Chiral XY chain with a biquadratic coupling in the potential 1.5(1 − cos x)

An infinite classical chain has planar spins at angles xᵢ, and H = Σ [W(xᵢ₊₁ − xᵢ) + V(xᵢ)], with W(d) = 1 − cos(d − a) + 0.5(1 − cos 2d) and V(x) = 1.5(1 − cos x). Bound the least energy per site, E₀, over all configurations and mean twists, for a = 40°, 60°, 80°, 120°, 145° and 165°.

Bounds are rounded outwards (lower ones down, upper ones up) after allowing for numerical error, so even a round value can move by one in the last place. Gaps come from the printed bounds.

Give the link from x to y the energy W(y − x) + (V(x) + V(y))/2 + u(y) − u(x). For any bounded u the last two terms telescope, so the cheapest link bounds E₀ from below. The symmetry (x, y) → (−y, −x) allows an odd u, so take u = Σ bₘ sin mx, with m = 1 to n. A linear program chooses the bₘ, and interval arithmetic on a refined grid, with a bound on the curvature between its points, proves each minimum. By periodicity only |y − x − a| ≤ π matters.

For a = 40°, the trial state, from a search of periodic ones, has every x = 0°. It gives E₀ ≤ 0.23396, while states with mean steps of 51.4° and 60° lie 347% and 405% higher (such comparisons use unrounded energies, and omit rivals with periods over 7 sites, which can lie closer or slightly lower). With u = 0 a cheapest link runs from about −6° to 6°, and changes sin x by 0.21, which a chain cannot do on average. Percentages are relative to the upper bound.

n | bₘ | lower bound | gap
0 | – | 0.1684 | 28%
1 | 0.65 | 0.23394 | 0.0085%

For a = 60°, the trial state has every x = 0°. It gives E₀ ≤ 0.50001, while states with mean steps of 51.4° and 60° lie 124% and 145% higher. With u = 0 a cheapest link runs from about −9° to 9°, and changes sin x by 0.31.

n | bₘ | lower bound | gap
0 | – | 0.370 | 26%
1 | 0.88 | 0.49996 | 0.010%

For a = 80°, the trial state has every x = 0°. It gives E₀ ≤ 0.82636, while states with mean steps of 51.4° and 60° lie 49% and 58% higher. With u = 0 a cheapest link runs from about −11° to 11°, and changes sin x by 0.38.

n | bₘ | lower bound | gap
0 | – | 0.637 | 23%
1 | 0.918 | 0.82547 | 0.11%

For a = 120°, the trial state has every x = 0°. It gives E₀ ≤ 1.50001, while states with mean steps of 51.4° and 60° lie 3.8% and 4.5% higher. With u = 0 a cheapest link runs from about −14° to 14°, and changes sin x by 0.48.

n | bₘ | lower bound | gap
0 | – | 1.299 | 13%
1 | 0.29 | 1.4125 | 5.8%
2 | 0.22, 0.32 | 1.49999 | 0.0013%

For a = 145°, the trial state has 17 relaxed values of x (not listed) and repeats 2880° further on, a mean step of 169.4°. It gives E₀ ≤ 1.56519, while states with mean steps of 180° and 154.3° lie 0.93% and 4.4% higher. With u = 0 a cheapest link runs from about −76° to 76°, and changes sin x by 1.9.

n | bₘ | lower bound | gap
0 | – | 1.364 | 13%
1 | 0.08 | 1.5153 | 3.2%
2 | 0.059, 0.078 | 1.5433 | 1.4%
3 | 0.061, 0.124, 0.018 | 1.56188 | 0.21%
5 | not listed | 1.56421 | 0.063%

For a = 165°, the trial state takes x = 82.6°, 277.4° and repeats 360° further on, a mean step of 180°. It gives E₀ ≤ 1.43818, while states with mean steps of 144° and 154.3° lie 12% and 14% higher. With u = 0 a cheapest link runs from about −80° to 80°, and changes sin x by 2.0.

n | bₘ | lower bound | gap
0 | – | 1.3602 | 5.4%
1 | 0.0335 | 1.4262 | 0.83%
2 | 0.010, 0.092 | 1.43654 | 0.11%

The lower bounds took 2 s.